A two-dimensional donor in a lens-shaped cavity

Hard parabolas keep an electron to r + z < 4 and r − z < 8, with H = −½∇² − 1/r, in effective atomic units. Enclose E, the lowest level that is odd in y, in the continuum (y, z) plane.

Bounds are rounded outwards (lower ones down, upper ones up), as are the least and greatest ratios before they are added. Gaps come from the printed numbers.

The cavity runs from z = −4 to 2, so the free atom gives E ≥ −2/9. The disc of radius 2 about the nucleus fits inside, so a local-energy bound in it gives E ≤ 0.7608. The disc of radius 6 contains the cavity, so a local-energy bound in it gives E ≥ −0.2039.

With ξ = r + z, η = r − z and ψ = y f(ξ)g(η), r(H − ε)ψ/ψ = α(ξ) + β(η) − 1, where
  αf = −ξf″ − 1.5f′ − ½εξf,
  βg = −ηg″ − 1.5g′ − ½εηg.
For positive f and g that vanish at the wall, min α + min β ≥ 1 proves E ≥ ε, and max α + max β ≤ 1 proves E ≤ ε, since (H − ε)ψ/ψ then has one sign (Barta). Put ξ = 4t in f and η = 8t in g, with derivatives in t from now on. When a quotient's numerator and denominator are expanded in t^j(1 − t)^(n − j), it is a weighted mean of the ratios of their coefficients.

At ε = −0.06:
  αf = −0.25t f″ − 0.375f′ + 0.12t f, and a finite α needs f″(1) = −(3/2)f′(1),
  f = (1 − t)(25 − 18t + 6t² − t³) = 25 − 43t + 24t² − 7t³ + t⁴,
  α = (16.125 − (87/8)t + 2.34t² + 0.72t³ − 0.12t⁴)/(25 − 18t + 6t² − t³),
  with ratios 16.125/25 ≈ 0.6450, 53.625/82 ≈ 0.6540, 66.465/102 ≈ 0.6516, 37.275/57 ≈ 0.6539, 8.19/12 ≈ 0.6825.
  βg = −0.125t g″ − 0.1875g′ + 0.24t g, and a finite β needs g″(1) = −(3/2)g′(1),
  g = (1 − t)(19 − 18t + 9t² − 2t³) = 19 − 37t + 27t² − 11t³ + 2t⁴,
  β = (6.9375 − 5.3775t + 0.18t² + 2.16t³ − 0.48t⁴)/(19 − 18t + 9t² − 2t³),
  with ratios 6.9375/19 ≈ 0.3651, 22.3725/58 ≈ 0.3857, 25.6725/69 ≈ 0.3721, 14.1375/38 ≈ 0.3720, 3.42/8 ≈ 0.4275.
Since 0.645 + 0.365 > 1, E ≥ −0.06.

At ε = −0.03:
  αf = −0.25t f″ − 0.375f′ + 0.06t f,
  f = (1 − t)(25 − 18t + 6t² − t³) = 25 − 43t + 24t² − 7t³ + t⁴,
  α = (16.125 − (99/8)t + 3.42t² + 0.36t³ − 0.06t⁴)/(25 − 18t + 6t² − t³),
  with ratios 16.125/25 ≈ 0.6450, 52.125/82 ≈ 0.6357, 63.045/102 ≈ 0.6181, 34.575/57 ≈ 0.6066, 7.47/12 ≈ 0.6225.
  βg = −0.125t g″ − 0.1875g′ + 0.12t g,
  g = (1 − t)(18 − 15t + 6t² − t³) = 18 − 33t + 21t² − 7t³ + t⁴,
  β = (6.1875 − 4.7775t + 0.45t² + 0.72t³ − 0.12t⁴)/(18 − 15t + 6t² − t³),
  with ratios 6.1875/18 ≈ 0.3438, 19.9725/57 ≈ 0.3504, 23.2425/69 ≈ 0.3368, 12.0375/38 ≈ 0.3168, 2.46/8 ≈ 0.3075.
Since 0.645 + 0.351 < 1, E ≤ −0.03.

Polynomials fitted to flatten α and β do better, and are checked exactly. Numerical solutions guide the fits and each ε. The ranges are taken at ε ≈ E, and gaps are relative to the free level's binding 2/9. Degree 2 gave no enclosure.
degree | range of α | range of β | lower | upper | relative gap | seconds
3 | 0.047 | 0.058 | −0.14 | −0.01 | 0.59 | 0.1
4 | 0.0040 | 0.0085 | −0.0503 | −0.0417 | 0.039 | 0.1
6 | 5.6e-6 | 3.7e-5 | −0.044824 | −0.044797 | 1.2e-4 | 0.1
8 | 4.1e-9 | 8.9e-8 | −0.044809442 | −0.044809383 | 2.7e-7 | 0.1
α and β approach the separation constants 0.6420 and 0.3580 (uncertified).

Varying the limit on r + z:
limit on r + z | lower | upper
2.8 | 0.11858 | 0.11859
3.6 | −0.00378 | −0.00377
4 | −0.04481 | −0.04480
5.6 | −0.13785 | −0.13784